Exact dimer ground states of a spin-(1, 1, 3/2, 3/2) chain with two dimers per cell

Each cell n ∈ ℤ has spins aₙ, bₙ, cₙ and dₙ of lengths 1, 1, 3/2 and 3/2 (ħ = 1), in that order. With Tₙ = aₙ + bₙ and Uₙ = cₙ + dₙ,

H = D + λV, D = Σₙ [0.5 Tₙ² + Uₙ²], V = Σₙ [dₙ·Tₙ₊₁ + cₙ·Tₙ + bₙ·Uₙ].

Singlets on these dimers have energy 0. Bracket the range −λ₋ ≤ λ ≤ λ₊ in which no state is lower.

Bounds are rounded outwards (lower ones down, upper ones up), but values after ≈ are rounded to the nearest. Percentages come from the printed bounds.

If C is a spin, or a sum of spins, outside a dimer of total spin T, and has length at most ℓ, then −r T²/2 ≤ C·T ≤ ℓ T²/2, with r = 1 for ℓ = ½ and ℓ + 1 otherwise, the triplet being the worst case. H ≥ 0 as long as each dimer's term in D pays for its terms in λV.

For λ > 0, the terms of V, grouped by dimer, obey (dₙ₋₁ + cₙ)·Tₙ ≥ −4 Tₙ²/2 and bₙ·Uₙ ≥ −2 Uₙ²/2, so λ₊ ≥ 1/4. H is also the sum of the translates of

0.5 T₂² + U₂² + λ[d₁·T₂ + c₂·T₂ + b₂·U₂],

which on d₁…d₂ first turns negative at |λ| = 0.3436 for total spin ½, 0.5242 for 3/2, 0.8256 for 5/2 and 1.4111 for 7/2 (and no sooner for any other), so λ₊ ≥ 0.343.

Any state with ⟨λV⟩ < 0 wins once |λ| > ⟨D⟩/|⟨V⟩|. Trial states that gained little or nothing are left out. As a product state that repeats every two cells, couple b₁ + d₁ (spin 5/2) with c₁ to total spin 1, pointing up, so that ⟨b₁·c₁⟩ = −21/10, ⟨c₁·d₁⟩ = −63/20, ⟨bᶻ₁⟩ = 7/10, ⟨dᶻ₁⟩ = 21/20 and ⟨cᶻ₁⟩ = −3/4; likewise b₂ + d₂ with c₂, pointing down; point a₁ up and a₂ down. Per cell this has ⟨D⟩ = 39/10 and ⟨V⟩ = −1047/200, so λ₊ ≤ 260/349 ≈ 0.7450. The best state of a finite run, with singlets elsewhere, gives λ₊ ≤ 0.6148 on c₁…d₂ (total spin 1). Matrix-product states of bond dimension χ give λ₊ ≤ 4.5496/7.4373 ≤ 0.6118 (χ = 4), 1.8567/3.7068 ≤ 0.5009 (χ = 8), 1.6656/3.3756 ≤ 0.4935 (χ = 16) and 1.6635/3.3768 ≤ 0.4927 (χ = 32). Sharing each term among its copies in a cluster, equally or optimally, gives these lower bounds on λ₊:

best cluster tried of each length | equal shares | optimized | short of 0.4927 by | time
d₁…d₂ | 0.343 | 0.343 | 30% | 0.05 s
c₁…d₂ | 0.449 | 0.460 | 6.6% | 0.2 s
d₁…b₃ | 0.303 | 0.466 | 5.4% | 0.8 s

So 0.466 ≤ λ₊ ≤ 0.4927. The lower bound comes from the row d₁…b₃, and the upper from the state with χ = 32, by separate certificates that are not printed.

For λ < 0, the terms of −V, grouped by dimer, obey −(dₙ₋₁ + cₙ)·Tₙ ≥ −3 Tₙ²/2 and −bₙ·Uₙ ≥ −Uₙ²/2, so λ₋ ≥ 1/3. H is also the sum of the translates of

0.5 T₂² + U₂² + λ[d₁·T₂ + c₂·T₂ + b₂·U₂],

which on d₁…d₂ first turns negative at |λ| = 0.5099 for total spin 5/2, 0.6655 for 7/2, 0.8795 for 9/2 and 1.2312 for 11/2 (and no sooner for any other), so λ₋ ≥ 0.509.

As a product state that repeats every two cells, couple a₁ + c₁ (spin 5/2) with d₁ to total spin 1, pointing up, so that ⟨a₁·d₁⟩ = −21/10, ⟨c₁·d₁⟩ = −63/20, ⟨aᶻ₁⟩ = 7/10, ⟨cᶻ₁⟩ = 21/20 and ⟨dᶻ₁⟩ = −3/4; likewise a₂ + c₂ with d₂, pointing down; point b₁ up and b₂ down. Per cell this has ⟨D⟩ = 39/10 and ⟨V⟩ = 33/8, so λ₋ ≤ 52/55 ≈ 0.9455. Finite runs give λ₋ ≤ 0.7605 on c₁…d₂ (total spin 1). Matrix-product states give λ₋ ≤ 1.6275/2.4933 ≤ 0.6528 (χ = 8), 1.4286/2.2253 ≤ 0.642 (χ = 16) and 1.4298/2.2383 ≤ 0.6388 (χ = 32). Clusters give these lower bounds on λ₋:

best cluster tried of each length | equal shares | optimized | short of 0.6388 by | time
d₁…d₂ | 0.509 | 0.509 | 20% | 0.05 s
a₁…b₂ | 0.597 | 0.597 | 6.5% | 0.1 s
d₁…b₃ | 0.428 | 0.606 | 5.1% | 1 s

So 0.606 ≤ λ₋ ≤ 0.6388. The lower bound comes from the row d₁…b₃, and the upper from the state with χ = 32, by separate certificates that are not printed.